The three lowest ³P° levels of C⁴⁺, with all forces screened at κ = 0.2

Two electrons move in continuous space around a fixed nucleus of charge 6. In atomic units,
H = p₁²/2 + p₂²/2 − 6exp(−0.2r₁)/r₁ − 6exp(−0.2r₂)/r₂ + exp(−0.2r₁₂)/r₁₂.
The ³P° sector has L = 1, odd parity and antisymmetry in the positions of 1 and 2. Its continuum starts at E∞, the screened 1s energy of C⁵⁺. Enclose its lowest levels E₁ ≤ E₂ ≤ E₃, relative to the binding energies Bₖ = E∞ − Eₖ, taking the bound on E₄ from a homotopy.

Bounds and the final ranges are rounded outwards (lower ends down, upper ends up), but Ritz values along the path to the nearest. Gaps, shortfalls and margins come from the printed numbers, unless stated otherwise.

The start. Dropping exp(−0.2r₁₂)/r₁₂ leaves H(0), two electrons in −6exp(−0.2r)/r. Counting nodes in interval arithmetic gives −16.829362082 ≤ E∞ ≤ −16.829362081. Every other orbital lies above −3.5, and twice that exceeds E∞, so below E∞ one electron stays in 1s. Screening raises a level by between 0 and 1.2:
orbital | Coulomb | screened ≥ | Coulomb + 1.2
2p | −4.5000 | −3.3943 | −3.3000
3p | −2.0000 | −1.0192 | −0.8000
4p | −1.1250 | −0.2948 | 0.0750
5p | −0.7200 | −0.0533 | 0.4800
There is no 6p level below −0.005.
Adding E∞, the lowest ³P° levels of H(0) are at least −20.2237 (1s2p), −17.8486 (1s3p), −17.1242 (1s4p), −16.8827 (1s5p) and −16.8344 (all the rest).

The homotopy. H(t) = H(0) + t exp(−0.2r₁₂)/r₁₂ increases with t, so a lower bound on a level holds for all later t. Each step picks a t at which level j is still under the known bound ρ on level j + 1, and bounds level j by Temple's inequality, Eⱼ ≥ ⟨H⟩ − σ²/(ρ − ⟨H⟩), for a function of 129 terms with variance σ². It starts from H(0)'s level 5, and rounds each bound down:
t | known | ⟨H(t)⟩ | σ² | new
1 | E₅ ≥ −16.8344 | −16.84045 | 6.05e-6 | E₄ ≥ −16.8415
So the index falls from 5 to 4, and that level's Ritz value at t = 1 is −16.8405.

The lowest Ritz values along the path, in the homotopy's space of 129 terms:
t | E₁ | E₂ | E₃ | E₄
0 | −20.2236 | −17.8485 | −17.1241 | −16.8826
0.25 | −19.9383 | −17.7425 | −17.0823 | −16.8693
0.5 | −19.6624 | −17.6418 | −17.0435 | −16.8578
0.75 | −19.3963 | −17.5463 | −17.0079 | −16.8482
1 | −19.1402 | −17.4563 | −16.9754 | −16.8405

Temple and Lehmann. Take the bound on E₄ as ρ = −16.8415. No level lies between E₃ and ρ, so (H − E₃)(H + 16.8415) ≥ 0. Any ψ with ⟨H⟩ < −16.8415 and variance σ² then gives E₃ ≥ ⟨H⟩ − σ²/(−16.8415 − ⟨H⟩). Temple's bound uses the third Rayleigh–Ritz function, and Lehmann's the function that maximizes the right-hand side, among
ψ = [w₂P(Ω) + w₁P(Ω − 2)] exp(−6r₁ − 1.2r₂) + w₂P(Ω − 2) exp(−9r₁ − 9r₂) − (1 ↔ 2),
where wⱼ = xⱼ + iyⱼ, and each P(n) is any polynomial of degree n in r₁, r₂, r₁₂ (absent for n < 0). The table gives the Ritz upper bound, that function's variance, the two lower bounds, and the gap from Lehmann to Ritz.
Ω | terms | Ritz | σ² | Temple | Lehmann | gap/B₃ | seconds
1 | 4 | 0.11 | 124 | – | – | – | 0.06
2 | 12 | −16.963 | 0.03487 | −17.25 | −17.14 | 1.2 | 0.2
3 | 28 | −16.9691 | 0.0639 | −17.47 | −17.060 | 0.62 | 0.3
4 | 55 | −16.9750 | 0.00379 | −17.004 | −16.987 | 0.082 | 0.6
5 | 96 | −16.9753 | 0.00216 | −16.992 | −16.9779 | 0.018 | 2
6 | 154 | −16.97540 | 2.11e-4 | −16.9770 | −16.97575 | 0.0024 | 4
Up to Ω = 1 the Ritz value exceeds −16.8415, so no lower bound is given. Interval arithmetic certifies −16.97575 ≤ E₃ ≤ −16.97540, and the upper bound gives the scale B₃ ≈ 0.1460.

A certificate of 10 terms:
ψ = (1 − 1.26r₂ + 0.0197r₁₂ + 0.311r₂² − 0.00901r₁₂² + 0.0018r₂r₁₂²) w₂ exp(−6r₁ − 1.2r₂) + (−0.0159 + 0.00821r₂) w₁ exp(−6r₁ − 1.2r₂) + (0.445r₁ + 0.685r₁₂) w₂ exp(−9r₁ − 9r₂) − (1 ↔ 2)
has ⟨H⟩ ≈ −16.9678 and σ² ≈ 0.0131. Subtracting 0.0131/0.1263 gives E₃ ≥ −17.072, which is 0.66 B₃ short of the upper bound. Refitting without each term in turn, with unrounded coefficients, multiplies the shortfall by 4.7, 5.1, 1.1, 5.6, 1.1, 1.1, 1.2, 1.1, 1.1, 1.3.

Where the slack in E₃ is. By quadrature, each range of the larger distance holds these shares of the Ritz function's probability and variance:
max(r₁, r₂) | probability at Ω = 5 | σ² at Ω = 2 | σ² at Ω = 5
below 0.08 | < 0.1% | 2.8% | 33.4%
0.08 to 0.7 | 1.9% | 71.9% | 45.0%
0.7 to 6 | 58.9% | 21.2% | 18.4%
6 to 10 | 38.0% | 4.0% | 2.6%
above 10 | 1.2% | 0.1% | 0.6%

Level 2. The lower bound on E₃, rounded down, now serves as ρ = −16.976, with
ψ = [w₂P(Ω) + w₁P(Ω − 2)] exp(−6r₁ − 2.2r₂) + w₂P(Ω − 2) exp(−9r₁ − 9r₂) − (1 ↔ 2).
Ω | terms | Ritz | σ² | Temple | Lehmann | gap/B₂ | seconds
1 | 4 | −17.177 | 0.823 | −21.3 | −19.2 | 3.2 | 0.06
2 | 12 | −17.418 | 0.366 | −18.25 | −17.59 | 0.27 | 0.2
3 | 28 | −17.452 | 0.0695 | −17.60 | −17.464 | 0.019 | 0.5
4 | 55 | −17.45587 | 0.0116 | −17.481 | −17.4575 | 0.0026 | 0.9
5 | 96 | −17.45627 | 0.00133 | −17.4591 | −17.45642 | 2.4e-4 | 3
6 | 154 | −17.456305 | 1.28e-4 | −17.45658 | −17.456321 | 2.6e-5 | 5
At Ω = 2, by the unrounded values, Lehmann gives up about 0.018 in ⟨H⟩ to cut σ² from 0.366 to 0.0763. So −17.456321 ≤ E₂ ≤ −17.456305, and the upper bound gives the scale B₂ ≈ 0.6269.

A certificate of 9 terms:
ψ = (1 − 0.63r₂ + 0.078r₁₂ − 0.14r₁r₂ + 0.14r₁r₁₂ − 0.026r₁₂² − 0.2r₂³ + 0.1r₁r₂² − 0.1r₁r₂r₁₂) w₂ exp(−6r₁ − 2.2r₂) − (1 ↔ 2)
has ⟨H⟩ ≈ −17.4431 and σ² ≈ 0.0197. Subtracting 0.0197/0.4671 gives E₂ ≥ −17.486, which is 0.047 B₂ short of the upper bound. Refitted without each term in turn, the shortfall grows by factors of 23, 8.8, 1.9, 1.3, 1.3, 1.6, 57, 1.2, 1.2.

What mattered for E₂. With the space at Ω = 5 restricted in one way at a time, the unrounded bounds lie this far from the unrounded Ritz value at Ω = 6, in units of B₂:
restriction | terms | Ritz above | Lehmann below
full space | 96 | 5.5e-5 | 1.8e-4
without exp(−9r₁ − 9r₂) | 76 | 1.2e-4 | 9.5e-4
no r₁₂ in P | 41 | 6.7e-4 | 0.051
even powers of r₁₂ in P | 60 | 1.5e-4 | 0.024
P linear in r₁₂ | 68 | 6.2e-5 | 0.0021
P quadratic in r₁₂ | 84 | 5.5e-5 | 2.7e-4
only the factor w₂ | 76 | 5.9e-5 | 2.1e-4

Level 1. The lower bound on E₂, rounded down, now serves as ρ = −17.46, with
ψ = [w₂P(Ω) + w₁P(Ω − 2)] exp(−6r₁ − 3.2r₂) + w₂P(Ω − 2) exp(−9r₁ − 9r₂) − (1 ↔ 2).
Ω | terms | Ritz | σ² | Temple | Lehmann | gap/B₁ | seconds
0 | 1 | −18.956 | 1.10 | −19.70 | −19.70 | 0.32 | 0.04
1 | 4 | −19.124 | 0.201 | −19.25 | −19.186 | 0.027 | 0.06
2 | 12 | −19.13978 | 0.0172 | −19.151 | −19.1431 | 0.0014 | 0.3
3 | 28 | −19.14021 | 0.00227 | −19.1416 | −19.14085 | 2.8e-4 | 0.5
4 | 55 | −19.14023 | 2.86e-4 | −19.14041 | −19.14037 | 6.1e-5 | 0.8
5 | 96 | −19.1402409 | 4.48e-5 | −19.140268 | −19.140260 | 8.3e-6 | 2
6 | 154 | −19.14024113 | 5.53e-6 | −19.1402445 | −19.1402436 | 1.1e-6 | 6
So −19.1402436 ≤ E₁ ≤ −19.14024113, and the upper bound gives the scale B₁ ≈ 2.311.

A certificate of 8 terms:
ψ = (1 + 0.23r₂ + 0.21r₁₂ + 0.41r₂² − 0.18r₁r₂ + 0.18r₁r₁₂ − 0.12r₁₂² + 0.026r₁₂³) w₂ exp(−6r₁ − 3.2r₂) − (1 ↔ 2)
has ⟨H⟩ ≈ −19.13924 and σ² ≈ 0.00566. Subtracting 0.00566/1.67924 gives E₁ ≥ −19.1427, which is 0.0011 B₁ short of the upper bound. Refitted without each term in turn, the shortfall grows by factors of 490, 6.4, 11, 15, 4.7, 5.0, 3.3, 1.7.

Uncertified moments of three trial functions for E₁, where a cusp is the mean logarithmic slope of ψ at contact:
function | Ritz, Ω = 2 | Lehmann, Ω = 2 | Ritz, Ω = 6
⟨r₁⟩ = ⟨r₂⟩ | 0.6134 | 0.6056 | 0.6153
⟨r₁₂⟩ | 1.031 | 1.017 | 1.035
⟨1/r₁₂⟩ | 1.186 | 1.199 | 1.185
cusp in r₁ (Kato's value: −6) | −6.000 | −6.000 | −6.000

What the starting level buys:
start at t = 0 | steps in t | E₄ ≥ | margin over E₃'s upper bound, in B₃
E₄ ≥ −16.8827 | none | −16.8827 | 0.63
E₅ ≥ −16.8344 | 1 | −16.8415 | 0.92

What follows. One unit of energy is about 27.211 eV, and the approximate values come from the lower ends. The last 2 columns show how far each lower bound falls short of the best upper one, divided by that level's scale.
k | Bₖ | ≈ Bₖ in eV | H(0) | Lehmann
1 | 2.31087904 to 2.31088152 | 62.9 | 0.47 | 1.1e-6
2 | 0.626942 to 0.626959 | 17.1 | 0.63 | 2.6e-5
3 | 0.14603 to 0.14639 | 3.97 | 1.0 | 0.0024
The fourth ³P° level is bound by at most 0.013.